# Superexchange as a rigorous lower bound: the out-of-plane π and unpaired electrons of the radical [CH2]N=C=C with its N–C3 bond stretched to 1.65 Å

The radical C₃H₄N (SMILES [CH2]N=C=C, with its heavy atoms numbered from the left), with its N–C3 bond stretched from 1.22 to 1.65 Å. Bond lengths in Å: C1–N 1.30. We keep 3 electrons in 3 atom-centred combinations of ROHF/cc-pVDZ orbitals of the doublet, and freeze the other 26. They are 1 = p(C1), 2 = p(N), 3 = p(C3). Only the Coulomb integrals (pp|qq) are kept, and the mean field of the others is included in h.

H = Σ h_pq E_pq + ½ Σ (pq|rs) (E_pq E_rs − δ_qr E_ps), where E_pq = a†_p↑ a_q↑ + a†_p↓ a_q↓. It is defined by these rounded integrals, in units of 10 millihartree, with h_pq = h_qp and (pq|rs) = (qp|rs) = (rs|pq). Any others are zero.
h11 = −92, h22 = −117, h33 = −82, h12 = −15, h13 = 1, h23 = −7
(11|11) = 60, (11|22) = 35, (11|33) = 18, (22|22) = 73, (22|33) = 28, (33|33) = 54

Proved bounds are rounded outwards, and the gaps between them come from the printed numbers. Means, estimates and other approximate numbers below are rounded one at a time, so a list of them can miss its exact total in the last digit, and one that shows as zero may just be small. The bounds and gains that are used to compare choices come from unrounded coefficients, so a proof with rounded ones can differ from them. Choices that are combined are tuned again together, so their gains do not simply add.

The aim is to bound the lowest energy E of 3 electrons from below, starting from the limit of weak hopping. Write n_p = E_pp, T_pq = E_pq + E_qp and S_p for the spin in orbital p, with numbers in place of subscripts, as in T12.

## Charges, spins and hops

H = D − 15 T12 + T13 − 7 T23,
where D depends only on the occupations. It is Σ h_pp n_p, plus (pp|pp) for each doubly occupied orbital, plus (pp|qq) n_p n_q for each p < q.

Writing the occupations of orbitals 1 to 3 in a row, D is lowest for 111, where it is −210. If the hops t T_pq between two singly occupied orbitals lead to occupations that are higher by Δ and Δ′, second-order perturbation theory lowers their singlet by J ≈ 2t²/Δ + 2t²/Δ′. That is Anderson's superexchange, which is an estimate and not a bound.

| hop | t | rise in D | estimated J |
| --- | --- | --- | --- |
| T12 | −15 | 40 (to 201), 23 (to 021) | 30.82 |
| T13 | 1 | 39 (to 210), 39 (to 012) | 0.10 |
| T23 | −7 | 27 (to 120), 44 (to 102) | 5.86 |

## A trial state

H is small enough to diagonalize numerically, so we use the ground state to choose the total spin and up to six ways to pair the spins. Start from a spin state Φ with the occupations 111, creating the electrons in the order of their orbitals. A bracket [pq] means that the spins of p and q are ↑↓ − ↓↑, and any other lone spin is up. Then mix in the hops, with amplitudes that are tuned between 0 and twice the estimate −t/Δ, and rounded:
Φ = 10[12] − [13]
X = 0.36 E12 + 0.5 E21 − 0.05 E13 + 0.25 E23 + 0.18 E32
ψ = (1 + X + X²/2) Φ
Summing exactly over its determinants gives, for the main couplings and hops,
⟨S1·S2⟩ ≈ −0.51, ⟨S2·S3⟩ ≈ −0.06
⟨T12⟩ ≈ 1.73, ⟨T23⟩ ≈ 0.41
The hops contribute −28.935 to its energy and the rest of H −200.975, both rounded up, so E ≤ −229.91.

## Completing the square on each hop

When orbitals p and q hold two electrons, T_pq connects only their singlet |s⟩ to |20⟩ and |02⟩, each with the amplitude √2. For any α, α′ > 0 take the vectors x = α|20⟩ + √2 t|s⟩ and y = α′|02⟩ + √2 t|s⟩. The nonnegative operator xx†/α + yy†/α′ is then that part of t T_pq, plus α|20⟩⟨20| + α′|02⟩⟨02| + J|s⟩⟨s|. When they hold one or three electrons, T_pq has the eigenvalues ±1, so t T_pq + |t| ≥ 0. Altogether,
t T_pq ≥ −F(n_p, n_q) − J |s⟩⟨s|, with J = 2t²/α + 2t²/α′,
where F(2, 0) = α, F(0, 2) = α′, F = |t| when n_p + n_q is odd, and F = 0 otherwise. On singly occupied orbitals |s⟩⟨s| = ¼ − S_p·S_q.

A larger α gives a smaller J, but it is taken from the energy of the ionic occupations, which mustn't sink below the rest. So α can be about Δ, less |t| for each other hop that the transfer leaves with an odd number of electrons, plus the spin energy that the transfer destroys. Occupations with two transfers limit the sum of two α, and at a fixed sum, Σ t²/α is least with each α in proportion to |t|. These values were tuned numerically, and each J is rounded up. To allow for rounding, the tuning for a proof keeps 1.5 millihartree to spare on all the occupations but those of Φ.

| hop | Σ of the sizes of the other hops at its ends | α | α′ | J |
| --- | --- | --- | --- | --- |
| T12 | 8 | 53 | 36 | 21 |
| T13 | 22 | 38 | 38 | 0.11 |
| T23 | 16 | 32 | 49 | 5.07 |

Now H is at least D − Σ F plus spin terms. These are −J/4 for each hop whose orbitals are both singly occupied, and the Heisenberg model
21 S1·S2 + 0.11 S1·S3 + 5.07 S2·S3

## Bounding the spins

Each S_p·S_q lies between −¾ and ¼, which gives about −19.64. But a spin can't satisfy all its couplings at once, so split the model into clusters and bound each whole. Three spins with the couplings a, b and c have their lowest doublet at −(a + b + c)/4 − ½ √(a² + b² + c² − ab − bc − ca), because adding (a + b + c)/4 leaves an operator whose square is constant on doublets.

- 21 S1·S2 + 0.11 S1·S3 + 5.07 S2·S3 has a, b, c = 21, 0.11, 5.07, so the lowest doublet is near −16.00 and the state with all spins up near 6.55. It is at least −16.

With −J/4 for each hop between lone spins, summed and rounded down, the spin terms in 111 are at least −16 − 6.55 = −22.55.

## Checking the occupations

An empty or doubly occupied orbital has no spin, so it drops out of its clusters, and what is left of each is bounded in the same way, rounding down. What remains is a classical problem: to find the lowest total among the 7 ways to occupy the orbitals. The closest contenders are these.

| occupations | D − D(111) | Σ F | spin terms, at least | total |
| --- | --- | --- | --- | --- |
| 111 | 0 | 0 | −22.55 | −22.55 |
| 021 | 23 | 44 | 0 | −21 |
| 120 | 27 | 48 | 0 | −21 |
| 210 and one more with the same numbers | 39 | 60 | 0 | −21 |
| 201 | 40 | 61 | 0 | −21 |
| 102 | 44 | 65 | 0 | −21 |

Hence E ≥ −210 − 22.55 = −232.55.

The lower bound is at most 2.64 below the upper bound. Evaluating each nonnegative part in ψ shows where that slack lies.

| part | slack |
| --- | --- |
| the squares for T12 | 0.27 |
| the squares for T13 | 0.60 |
| the squares for T23 | 1.29 |
| the bounds on the spin terms | 0.01 |
| occupations whose total isn't the lowest | 0.48 |
| rounding of the total and of the rows above | −0.01 |

## Result

So −232.55 ≤ E ≤ −229.91 is proved for this Hamiltonian. The window is 2.64 wide (about 26 millihartree). Diagonalizing in floating point gives E ≈ −229.92, which isn't part of the proof.

# The same method for one Si=C bond of the molecule NC(Cl)C=[SiH2] with its C4–Si bond stretched to 3.55 Å

The molecule C₂H₆ClNSi (SMILES NC(Cl)C=[SiH2], with its heavy atoms numbered from the left), with its C4–Si bond stretched from 1.77 to 3.55 Å. We keep 4 electrons in 4 atom-centred combinations of RHF/6-31G orbitals, and freeze the other 52. They are 1 = sp(C4→Si), 2 = sp(Si→C4), 3 = p(C4), 4 = p(Si). Only the Coulomb integrals (pp|qq) and the larger exchange integrals (pq|pq) are kept, and the mean field of the others is included in h.

H = Σ h_pq E_pq + ½ Σ (pq|rs) (E_pq E_rs − δ_qr E_ps), where E_pq = a†_p↑ a_q↑ + a†_p↓ a_q↓. It is defined by these rounded integrals, in units of 5 millihartree, with h_pq = h_qp and (pq|rs) = (qp|rs) = (rs|pq). Any others are zero.
h11 = −277, h22 = −209, h33 = −253, h44 = −182, h12 = −15, h13 = 1, h23 = −1, h24 = 1, h34 = −7
(11|11) = 120, (11|22) = 44, (11|33) = 99, (11|44) = 35, (22|22) = 78, (22|33) = 36, (22|44) = 61, (33|33) = 110, (33|44) = 31, (44|44) = 64
(13|13) = 9, (24|24) = 5

The aim is to bound the lowest energy E of 4 electrons from below, starting from the limit of weak hopping.

## Charges, spins and hops

An exchange integral K = (pq|pq) contributes −2K S_p·S_q − ½ K n_p n_q, and also moves a pair between the occupations (n_p, n_q) = (2, 0) and (0, 2) with the amplitude K. Adding K to the energy of each of those two makes that pair hopping a square. Dropping these squares leaves
H ≥ D − 15 T12 + T13 − T23 + T24 − 7 T34 − 18 S1·S3 − 10 S2·S4,
where D depends only on the occupations. It is Σ h_pp n_p, plus (pp|pp) for each doubly occupied orbital, plus ((pp|qq) − ½ K) n_p n_q for each p < q, less K where they hold (2, 0) or (0, 2).

Writing the occupations of orbitals 1 to 4 in a row, D is lowest for 1111, where it is −622.

| hop | t | rise in D | estimated J |
| --- | --- | --- | --- |
| T12 | −15 | 43 (to 2011), 67 (to 0211) | 17.18 |
| T13 | 1 | 4.5 (to 2101), 18.5 (to 0121) | 0.55 |
| T23 | −1 | 63 (to 1201), 53 (to 1021) | 0.07 |
| T24 | 1 | 1.5 (to 1210), 13.5 (to 1012) | 1.48 |
| T34 | −7 | 45 (to 1120), 67 (to 1102) | 3.64 |

## A trial state

H is small enough to diagonalize numerically, so we use the ground state to choose the total spin and up to six ways to pair the spins. Start from a spin state Φ with the occupations 1111, creating the electrons in the order of their orbitals. A bracket [pq] means that the spins of p and q are ↑↓ − ↓↑. Then mix in the hops, with amplitudes that are tuned between 0 and twice the estimate −t/Δ, and rounded:
Φ = 5[12][34] − 2[13][24]
X = 0.28 E12 + 0.21 E21 − 0.08 E13 + 0.01 E23 + 0.01 E32 − 0.03 E24 + 0.14 E34 + 0.11 E43
ψ = (1 + X + X²/2) Φ
Summing exactly over its determinants gives, for the main couplings and hops,
⟨S1·S2⟩ ≈ −0.54, ⟨S1·S3⟩ ≈ 0.18, ⟨S2·S4⟩ ≈ 0.18, ⟨S3·S4⟩ ≈ −0.61
⟨T12⟩ ≈ 1.30, ⟨T34⟩ ≈ 0.76
The hops contribute −24.844 to its energy and the rest of H −617.439, both rounded up, so E ≤ −642.28.

## Completing the square on each hop

These values were tuned numerically, and each J is rounded up.

| hop | Σ of the sizes of the other hops at its ends | α | α′ | J |
| --- | --- | --- | --- | --- |
| T12 | 3 | 35 | 36 | 25.36 |
| T13 | 23 | 0.83 | 0.86 | 4.74 |
| T23 | 24 | 48 | 68 | 0.08 |
| T24 | 23 | 0.86 | 0.83 | 4.74 |
| T34 | 3 | 17 | 16 | 11.89 |

Now H is at least D − Σ F plus spin terms. These are −J/4 for each hop whose orbitals are both singly occupied, and the Heisenberg model
25.36 S1·S2 − 13.26 S1·S3 + 0.08 S2·S3 − 5.26 S2·S4 + 11.89 S3·S4

## Bounding the spins

Each S_p·S_q lies between −¾ and ¼, which gives about −32.63. But a spin can't satisfy all its couplings at once, so split the model into clusters and bound each whole. The formula for three spins also gives the lowest singlet of four spins, with a, b, c = J12 + J34, J13 + J24, J14 + J23 in terms of their couplings. Every level of four spins that isn't a singlet appears among the four states with one spin down.

- 25.36 S1·S2 − 13.26 S1·S3 + 0.08 S2·S3 − 5.26 S2·S4 + 11.89 S3·S4 has a, b, c = 37.25, −18.52, 0.08, so the lowest singlet is near −29.29, the lowest state with one spin down near −17.61 and the state with all spins up near 4.70. It is at least −29.3.

With −J/4 for each hop between lone spins, summed and rounded down, the spin terms in 1111 are at least −29.3 − 11.71 = −41.01.

## Checking the occupations

What remains is a classical problem: to find the lowest total among the 19 ways to occupy the orbitals. The closest contenders are these.

| occupations | D − D(1111) | Σ F | spin terms, at least | total |
| --- | --- | --- | --- | --- |
| 1111 | 0 | 0 | −41.01 | −41.01 |
| 2200 | 10 | 49.69 | 0 | −39.69 |
| 2002 | 14 | 52.66 | 0 | −38.66 |
| 0220 | 16 | 54.72 | 0 | −38.72 |
| 0022 | 36 | 69.69 | 0 | −33.69 |
| 1021 | 53 | 92 | 0 | −39 |

The other 13 have totals of at least −26.87. Hence E ≥ −622 − 41.01 = −663.01.

The lower bound is at most 20.73 below the upper bound.

| part | slack |
| --- | --- |
| the squares for T12 | 4.72 |
| the squares for T34 | 5.55 |
| the squares for the weaker hops | 1.00 |
| the squares for pair hopping | 0.06 |
| the bounds on the spin terms | 1.51 |
| occupations whose total isn't the lowest | 7.89 |

## Letting α depend on the other orbitals

A transfer can cost much less once other electrons have moved, and a single α has to respect the cheapest case. The least rise in D for each of the main hops between lone spins, first from 1111 and then from any occupations with one electron at each of its ends, is: T12, 43 and −53; T13, 4.5 and 0.5; T23, 53 and −39; T24, 1.5 and −2.5; T34, 45 and −51.

The other orbitals' occupations commute with T_pq, so its squares may depend on them. When they differ from those in 1111, use other values β and β′ in place of α and α′. The singlet then costs 2t²/β + 2t²/β′, and any excess over J, rounded up, becomes F(1, 1).

With everything optimized again and nothing rounded, the bound would be about −662.06 without any β. From there, using β for one hop would gain (computed, not proved): T12, 13.23; T13, 0.52; T23, 0.00; T24, 0.55; T34, 9.14. Doing it for all of these would gain 13.92. A hop can help with others though not alone, so start from all of them, and leave out each in turn, smallest gain first, if nine tenths of that total remains. Do it for T12.

| hop | α | α′ | J | β, β′ and F(1, 1) |
| --- | --- | --- | --- | --- |
| T12 | 57 | 81 | 13.46 | 16, 20, 37.17 |
| T13 | 0.85 | 1 | 4.36 | none |
| T23 | 35 | 55 | 0.1 | none |
| T24 | 0.66 | 0.85 | 5.39 | none |
| T34 | 20 | 22 | 9.36 | none |

The clusters become
- 13.46 S1·S2 − 13.64 S1·S3 + 0.1 S2·S3 − 4.61 S2·S4 + 9.36 S3·S4 has a, b, c = 22.82, −18.25, 0.1, so the lowest singlet is near −18.98, the lowest state with one spin down near −10.78 and the state with all spins up near 1.17. It is at least −18.99.

With −J/4 for each hop between lone spins, summed and rounded down, the spin terms in 1111 are at least −18.99 − 8.17 = −27.16.

| occupations | D − D(1111) | Σ F | spin terms, at least | total |
| --- | --- | --- | --- | --- |
| 1111 | 0 | 0 | −27.16 | −27.16 |
| 1210 | 1.5 | 23.66 | −4.5 | −26.66 |
| 2101 | 4.5 | 23.85 | −2.51 | −21.86 |
| 2200 | 10 | 36.51 | 0 | −26.51 |
| 2002 | 14 | 39.7 | 0 | −25.7 |
| 0220 | 16 | 41.66 | 0 | −25.66 |
| 2011 | 43 | 60 | −9.36 | −26.36 |
| 1120 | 45 | 60.17 | −13.47 | −28.64 |
| 1021 | 53 | 79 | 0 | −26 |
| 0211 | 67 | 84 | −9.36 | −26.36 |

The other 9 have totals of at least −20.85. Hence E ≥ −622 − 28.64 = −650.64.

The lower bound is at most 8.36 below the upper bound.

| part | slack |
| --- | --- |
| the squares for T12 | 0.92 |
| the squares for T34 | 3.56 |
| the squares for the weaker hops | 0.95 |
| the squares for pair hopping | 0.06 |
| the bounds on the spin terms | 0.50 |
| occupations whose total isn't the lowest | 2.37 |

## Result

So −650.64 ≤ E ≤ −642.28 is proved for this Hamiltonian. The window is 8.36 wide (about 42 millihartree). Diagonalizing in floating point gives E ≈ −643.05, which isn't part of the proof.

# The same method for 8 electrons in 6 orbitals of cis-dichloroethylene with its C3–Cl4 bond stretched to 2.90 Å

cis-dichloroethylene (C₂H₂Cl₂, SMILES Cl/C=C\Cl, with its heavy atoms numbered from the left), with its C3–Cl4 bond stretched from 1.71 to 2.90 Å. It lies in the xy plane. Bond lengths in Å: C2–C3 1.32. We keep 8 electrons in 6 atom-centred combinations of RHF/6-31G orbitals, and freeze the other 40. They are 1 = pz(C2), 2 = pz(C3), 3 = p(Cl4), 4 = pz(Cl4), 5 = sp(C3→Cl4), 6 = p(Cl4→C3). Only the Coulomb integrals (pp|qq) and the larger exchange integrals (pq|pq) are kept, and the mean field of the others is included in h.

H = Σ h_pq E_pq + ½ Σ (pq|rs) (E_pq E_rs − δ_qr E_ps), where E_pq = a†_p↑ a_q↑ + a†_p↓ a_q↓. It is defined by these rounded integrals, in units of 10 millihartree, with h_pq = h_qp and (pq|rs) = (qp|rs) = (rs|pq). Any others are zero.
h11 = −174, h22 = −212, h33 = −289, h44 = −289, h55 = −226, h66 = −288, h12 = −15, h24 = −1, h56 = −9
(11|11) = 62, (11|22) = 33, (11|33) = 14, (11|44) = 13, (11|55) = 31, (11|66) = 15, (22|22) = 61, (22|33) = 17, (22|44) = 17, (22|55) = 55, (22|66) = 20, (33|33) = 52, (33|44) = 46, (33|55) = 20, (33|66) = 45, (44|44) = 52, (44|55) = 20, (44|66) = 45, (55|55) = 63, (55|66) = 24, (66|66) = 50
(25|25) = 4, (34|34) = 3, (36|36) = 3, (46|46) = 3

The aim is to bound the lowest energy E of 8 electrons from below, starting from the limit of weak hopping.

## Charges, spins and hops

An exchange integral K = (pq|pq) contributes −2K S_p·S_q − ½ K n_p n_q, and also moves a pair between the occupations (n_p, n_q) = (2, 0) and (0, 2) with the amplitude K. Adding K to the energy of each of those two makes that pair hopping a square. Dropping these squares leaves
H ≥ D − 15 T12 − T24 − 9 T56 − 8 S2·S5 − 6 S3·S4 − 6 S3·S6 − 6 S4·S6,
where D depends only on the occupations. It is Σ h_pp n_p, plus (pp|pp) for each doubly occupied orbital, plus ((pp|qq) − ½ K) n_p n_q for each p < q, less K where they hold (2, 0) or (0, 2).

Writing the occupations of orbitals 1 to 6 in a row, D is lowest for 112211, where it is −1222.

| hop | t | rise in D | estimated J |
| --- | --- | --- | --- |
| T12 | −15 | 26 (to 202211), 31 (to 022211) | 31.82 |
| T24 | −1 | 60.5 (to 122111) | none |
| T56 | −9 | 50 (to 112220), 9 (to 112202) | 21.24 |

## A trial state

H is small enough to diagonalize numerically, so we use the ground state to choose the total spin and up to six ways to pair the spins. Start from a spin state Φ with the occupations 112211, creating the electrons in the order of their orbitals. A bracket [pq] means that the spins of p and q are ↑↓ − ↓↑. Then mix in the hops, with amplitudes that are tuned between 0 and twice the estimate −t/Δ, and rounded:
Φ = 5[12][56] + [15][26]
X = 0.34 E12 + 0.4 E21 + 0.02 E24 + 0.14 E56 + 0.58 E65
ψ = (1 + X + X²/2) Φ
Summing exactly over its determinants gives, for the main couplings and hops,
⟨S1·S2⟩ ≈ −0.55, ⟨S2·S5⟩ ≈ 0.05, ⟨S5·S6⟩ ≈ −0.52
⟨T12⟩ ≈ 1.70, ⟨T56⟩ ≈ 1.53
The hops contribute −39.286 to its energy and the rest of H −1211.919, both rounded up, so E ≤ −1251.20.

## Completing the square on each hop

These values were tuned numerically, and each J is rounded up.

| hop | Σ of the sizes of the other hops at its ends | α | α′ | J |
| --- | --- | --- | --- | --- |
| T12 | 1 | 48 | 33 | 23.02 |
| T24 | 15 | 17 | 0.23 | 8.82 |
| T56 | 0 | 40 | 20 | 12.15 |

A hop that has an odd number of electrons in 112211 itself would lose a whole |t| there. But its two values of F need only have a product of at least t², so move most of the cost to the other side:
T24: F(2, 1) = 8.3 and F(1, 2) = 0.13

Now H is at least D − Σ F plus spin terms. These are −J/4 for each hop whose orbitals are both singly occupied, and the Heisenberg model
23.02 S1·S2 + 8.82 S2·S4 − 8 S2·S5 − 6 S3·S4 − 6 S3·S6 − 6 S4·S6 + 12.15 S5·S6

## Bounding the spins

In 112211 only orbitals 1, 2, 5 and 6 have spins, so concentrate on the couplings among those, and bound each of the others by itself. Each S_p·S_q lies between −¾ and ¼, which gives about −28.38. But a spin can't satisfy all its couplings at once, so split the model into clusters and bound each whole.

- 23.02 S1·S2 − 8 S2·S5 + 12.15 S5·S6 has a, b, c = 35.17, 0, −8, so the lowest singlet is near −26.68, the lowest state with one spin down near −14.80 and the state with all spins up near 6.79. It is at least −26.69.

With −J/4 for each hop between lone spins, summed and rounded down, the spin terms in 112211 are at least −26.69 − 8.8 = −35.49.

## Checking the occupations

What remains is a classical problem: to find the lowest total among the 90 ways to occupy the orbitals. The closest contenders are these.

| occupations | D − D(112211) | Σ F | spin terms, at least | total |
| --- | --- | --- | --- | --- |
| 112211 | 0 | 0.13 | −35.49 | −35.62 |
| 112112 | 6 | 9 | −32.29 | −35.29 |
| 112202 | 9 | 20.13 | −23.03 | −34.16 |
| 122102 | 9 | 43.3 | 0 | −34.3 |
| 022202 | 19 | 53 | 0 | −34 |
| 202211 | 26 | 48.23 | −12.16 | −34.39 |
| 202220 | 55 | 88.23 | 0 | −33.23 |

The other 83 have totals of at least −28.23. Hence E ≥ −1222 − 35.62 = −1257.62.

The lower bound is at most 6.42 below the upper bound.

| part | slack |
| --- | --- |
| the squares for T12 | 1.48 |
| the squares for T24 | 0.10 |
| the squares for T56 | 0.95 |
| the squares for pair hopping | 0.34 |
| the bounds on the spin terms | 0.02 |
| occupations whose total isn't the lowest | 3.53 |

## Letting α depend on the other orbitals

The least rise in D for each of the main hops between lone spins, first from 112211 and then from any occupations with one electron at each of its ends, is: T12, 26 and 1; T56, 9 and −94.

The other orbitals' occupations commute with T_pq, so its squares may depend on them. When they differ from those in 112211, use other values β and β′ in place of α and α′.

With everything optimized again and nothing rounded, the bound would be about −1256.95 without any β. From there, using β for one hop would gain (computed, not proved): T12, 2.62; T56, 1.85. Doing it for all of these would gain 3.28. A hop can help with others though not alone, so start from all of them, and leave out each in turn, smallest gain first, if nine tenths of that total remains. Do it for T12 and T56.

| hop | α | α′ | J | β, β′ and F(1, 1) |
| --- | --- | --- | --- | --- |
| T12 | 43 | 48 | 19.85 | 51, 33, 2.61 |
| T24 | 29 | 0.34 | 5.96 | none |
| T56 | 59 | 18 | 11.75 | 35, 17, 2.41 |

T24: F(2, 1) = 8.5 and F(1, 2) = 0.12

The clusters become
- 19.85 S1·S2 − 8 S2·S5 + 11.75 S5·S6 has a, b, c = 31.6, 0, −8, so the lowest singlet is near −24.03, the lowest state with one spin down near −12.63 and the state with all spins up near 5.90. It is at least −24.04.

With −J/4 for each hop between lone spins, summed and rounded down, the spin terms in 112211 are at least −24.04 − 7.9 = −31.94.

| occupations | D − D(112211) | Σ F | spin terms, at least | total |
| --- | --- | --- | --- | --- |
| 112211 | 0 | 0.12 | −31.94 | −32.06 |
| 112112 | 6 | 11.61 | −26.32 | −31.93 |
| 112202 | 9 | 20.73 | −19.86 | −31.59 |
| 122102 | 9 | 40.5 | 0 | −31.5 |
| 022202 | 19 | 50 | 0 | −31 |
| 202211 | 26 | 45.75 | −11.76 | −31.51 |
| 201212 | 29 | 60.34 | 0 | −31.34 |
| 022211 | 31 | 50.41 | −11.76 | −31.17 |
| 112220 | 50 | 61.73 | −19.86 | −31.59 |
| 202220 | 55 | 86.34 | 0 | −31.34 |

The other 80 have totals of at least −30. Hence E ≥ −1222 − 32.06 = −1254.06.

The lower bound is at most 2.86 below the upper bound.

| part | slack |
| --- | --- |
| the squares for T12 | 0.74 |
| the squares for T24 | 0.10 |
| the squares for T56 | 0.53 |
| the squares for pair hopping | 0.34 |
| the bounds on the spin terms | 0.01 |
| occupations whose total isn't the lowest | 1.13 |
| rounding of the total and of the rows above | 0.01 |

## Result

So −1254.06 ≤ E ≤ −1251.20 is proved for this Hamiltonian. The window is 2.86 wide (about 29 millihartree). Diagonalizing in floating point gives E ≈ −1252.14, which isn't part of the proof.